Five electrons on a sphere around a monopole

Five electrons move on a continuous sphere of radius R = 0.2 bohr, pierced evenly by three flux quanta (all Landau levels, no Zeeman term). In units of R and ħ²/mR², and with kinetic momenta π, H = Σ½πᵢ² + ΣV over ten pairs, with V = 0.2/r along the chord r. E is the lowest level with S = 1/2, L = 3/2.

Bounds are rounded outwards (lower ones down, upper ones up). Gaps come from the printed numbers.

Shells l = 3/2, 5/2, 7/2, 9/2, … have energies 0.75, 3.25, 6.75, 11.25, … This symmetry first occurs in the configuration (3/2)⁵, and has 1, 6, 16, 5, 20, 29, 13, … multiplets at kinetic energies 3.75, 6.25, 8.75, 9.75, 11.25, 12.25, 13.75, … So r ≤ 2 gives E ≥ 3.75 + 10 × 0.1 = 4.75.

In Legendre polynomials 1/r = ΣPₖ and r = 4/3 − (4/5)P₁ − (4/21)P₂ − (4/45)P₃ − … By exchange symmetry and angular momentum J, that state and the first of some other symmetries have these numbers of pairs.
pair | J | ⟨1/r⟩ = ⟨P₀⟩ + ⟨P₁⟩ + … | ⟨r⟩ | S = 1/2, L = 3/2 | S = 3/2, L = 3/2 | S = 1/2, L = 1/2 | S = 1/2, L = 5/2
(3/2)², antisymmetric | 0 | 1 − 3/5 + 1/5 − 1/35 = 4/7 | 16/9 | 2 | 5/4 | 3/4 | 3/4
(3/2)², antisymmetric | 2 | 1 − 3/25 − 3/25 − 1/175 = 132/175 | 2288/1575 | 4 | 25/4 | 21/4 | 21/4
(3/2)², symmetric | 1 | 1 − 11/25 + 1/25 + 3/175 = 108/175 | 176/105 | 6/5 | 3/4 | 9/4 | 29/20
(3/2)², symmetric | 3 | 1 + 9/25 + 1/25 + 1/1225 = 1716/1225 | 2288/2205 | 14/5 | 7/4 | 7/4 | 51/20
For S = 1/2, L = 3/2, first order is 3.75 + 0.2 × (1.1429 + 3.0171 + 0.7406 + 3.9223), so E ≤ 5.515. Bazley's V ≥ Π(ΠV⁻¹Π)⁻¹Π, with Π projecting on this configuration, puts 1/⟨r⟩ for ⟨1/r⟩, giving 3.75 + 0.2 × (1.1250 + 2.7535 + 0.7159 + 2.6984) ≈ 5.209. The untouched levels start at 6.25, so E ≥ 5.208.

Projecting V + c on all products under a kinetic cut leaves the others above cut − 10c. For example 1/(V + 1.1) ≈ 0.781 − 0.0920P₁ − 0.0716P₂ − 0.0580P₃ − … Against Rayleigh–Ritz there, relative to the Coulomb shift 1.75:
cut | multiplets | c | lower | upper | gap | time
8.75 | 7 | 0.3 | 5.367 | 5.507 | 8.0% | 70 ms
11.25 | 28 | 0.5 | 5.408 | 5.500 | 5.3% | 0.22 s
14.75 | 92 | 0.9 | 5.432 | 5.497 | 3.7% | 0.73 s
17.25 | 195 | 1.1 | 5.442 | 5.495 | 3.0% | 2.9 s
At the last cut c = 0 would give 5.400. Altogether 5.442 ≤ E ≤ 5.495. In the trial state's main configurations, the projected (and trial) state has weight 0.997 (0.995) in (3/2)⁵, 0.002 (0.003) in (3/2)⁴(5/2) and 0.001 (0.001) in (3/2)³(5/2)², and its pairs average P₁ ≈ −0.127 (−0.127), P₂ ≈ 0.0002 (−0.002) and P₃ ≈ −0.007 (−0.008).

The same method encloses those other symmetries' lowest levels.
symmetry | first in | first order | lowest level | against E
S = 3/2, L = 3/2 | (3/2)⁵ | 3.75 + 0.2 × (0.7143 + 4.7143 + 0.4629 + 2.4514) ≈ 5.419 | [5.369, 5.405] | 0.037 to 0.126 below
S = 1/2, L = 1/2 | (3/2)⁵ | 3.75 + 0.2 × (0.4286 + 3.9600 + 1.3886 + 2.4514) ≈ 5.396 | [5.341, 5.382] | 0.060 to 0.154 below
S = 1/2, L = 5/2 | (3/2)⁵ | 3.75 + 0.2 × (0.4286 + 3.9600 + 0.8949 + 3.5721) ≈ 5.521 | [5.442, 5.502] | order undecided